The order of the levels of a charge screened by an exponential cloud

In the continuum in three dimensions, H = −½∇² + V(r) in atomic units, with V(r) = −(1/r + 0.05)e^(−0.1r). A level's label starts with its number of radial nodes plus ℓ + 1. In what order do the lowest levels come, and how short a proof does each step have?

Bounds are rounded outwards (lower ones down, upper ones up), and each staircase's heights away from the curve that it bounds, sometimes with an extra margin. Gaps between levels come from the printed numbers.

At a fixed energy ε, w = √r times the radial function obeys w″ = Qw in the variable ln r, with Q = (ℓ + ½)² + 2r²(V − ε). By Sturm's theorem its zeros count the sector's levels below ε, and raising Q can only remove zeros. So a staircase above Q can prove that one level is below ε, and a staircase below Q that the next is above. The table lists consecutive levels from a validated integration, with the running number of states, not counting spin. It then gives the gap to the next level, between the middles of their intervals and relative to the lower one's binding energy, a separating ε, and the fewest steps found for the two staircases, with at most 60 each and round radii.

level | E between | states | gap | ε | steps
1s | −0.4503 and −0.4502 | 1 | 83% | −0.19 | 5 + 4
2s | −0.077453 and −0.077452 | 2 | 0.81% | – | none found
2p | −0.076826 and −0.076825 | 5 | 81% | −0.05 | 7 + 5
3s | −0.014321 and −0.014320 | 6 | 5.7% | – | none found
3p | −0.013511 and −0.013510 | 9 | 13% | – | none found
3d | −0.01175 and −0.01174 | 14 | 96% | −0.006 | 8 + 9
4s | −0.0004654 and −0.0004653 | 15 | 93% | – | none found
4p | −0.00003296 and −0.00003295 | 18 | – | – | –

On a step of height ±k², let a be k times its length in ln r. Then y = w′/w becomes k(y + k tanh a)/(k + y tanh a) for +k², and k(y − k tan a)/(k + y tan a) for −k². A finite first step starts w at y = k, and the last step adds a zero if it's entered with y < −k. A wall is an infinitely high step, which starts w at zero or ends the count. Each row gives the radius where a step ends, its height (proved in interval arithmetic), a, the new y and the zeros so far. The proof itself uses unrounded a and y.

For 1s < −0.19, Q = 0.25 + 0.38r² + (−2r − 0.1r²)e^(−0.1r), and a staircase above Q must give at least one zero:
r | height | a | y | zeros
0.38 | 0.26 | – | 0.5099 | 0
0.86 | −0.44 | 0.5418 | 0.07567 | 0
3.3 | −1.11 | 1.417 | −4.588 | 0
6.5 | 7.32 | 1.834 | 3.299 | 1
∞ | wall | – | – | 1

For 2s > −0.19, Q = 0.25 + 0.38r² + (−2r − 0.1r²)e^(−0.1r), and a staircase below Q must give at most one zero:
r | height | a | y | zeros
0.097 | 0.06 | – | 0.2449 | 0
0.41 | −0.49 | 1.009 | −0.5573 | 0
5.1 | −1.84 | 3.419 | −1.070 | 1
∞ | 2.44 | – | k ≈ 1.562 | 1

For 2p < −0.05, Q = 2.25 + 0.1r² + (−2r − 0.1r²)e^(−0.1r), and a staircase above Q must give at least one zero:
r | height | a | y | zeros
1.3 | 2.26 | – | 1.503 | 0
2.25 | −0.01 | 0.05486 | 0.8205 | 0
3.4 | −1.24 | 0.4597 | 0.1972 | 0
7 | −2.23 | 1.078 | −2.075 | 0
9.7 | 0.74 | 0.2806 | −5.408 | 0
16.5 | 17.91 | 2.248 | 5.083 | 1
∞ | wall | – | – | 1

For 3s > −0.05, Q = 0.25 + 0.1r² + (−2r − 0.1r²)e^(−0.1r), and a staircase below Q must give at most two zeros:
r | height | a | y | zeros
0.1 | 0.05 | – | 0.2236 | 0
0.32 | −0.37 | 0.7075 | −0.2257 | 0
0.75 | −1.14 | 0.9094 | −2.193 | 0
11.5 | −4.84 | 6.006 | −1.221 | 2
∞ | 2 | – | k ≈ 1.414 | 2

For 3d < −0.006, Q = 6.25 + 0.012r² + (−2r − 0.1r²)e^(−0.1r), and a staircase above Q must give at least one zero:
r | height | a | y | zeros
3 | 6.26 | – | 2.502 | 0
4.7 | 1.25 | 0.5019 | 1.482 | 0
6.1 | −0.74 | 0.2243 | 0.9232 | 0
7.8 | −1.95 | 0.3433 | 0.3430 | 0
14.5 | −2.95 | 1.065 | −2.027 | 0
19.5 | −0.14 | 0.1109 | −5.210 | 0
35 | 15.14 | 2.276 | 4.502 | 1
∞ | wall | – | – | 1

For 4s > −0.006, Q = 0.25 + 0.012r² + (−2r − 0.1r²)e^(−0.1r), and a staircase below Q must give at most three zeros:
r | height | a | y | zeros
0.085 | 0.08 | – | 0.2828 | 0
0.235 | −0.22 | 0.4770 | 0.03084 | 0
0.46 | −0.65 | 0.5415 | −0.4439 | 0
0.85 | −1.37 | 0.7187 | −2.196 | 0
2.6 | −4.2 | 2.291 | 0.06219 | 1
3.9 | −5.88 | 0.9832 | −3.446 | 1
22 | −9.65 | 5.374 | 0.2231 | 3
29 | −4.19 | 0.5655 | −1.006 | 3
∞ | 2.52 | – | k ≈ 1.587 | 3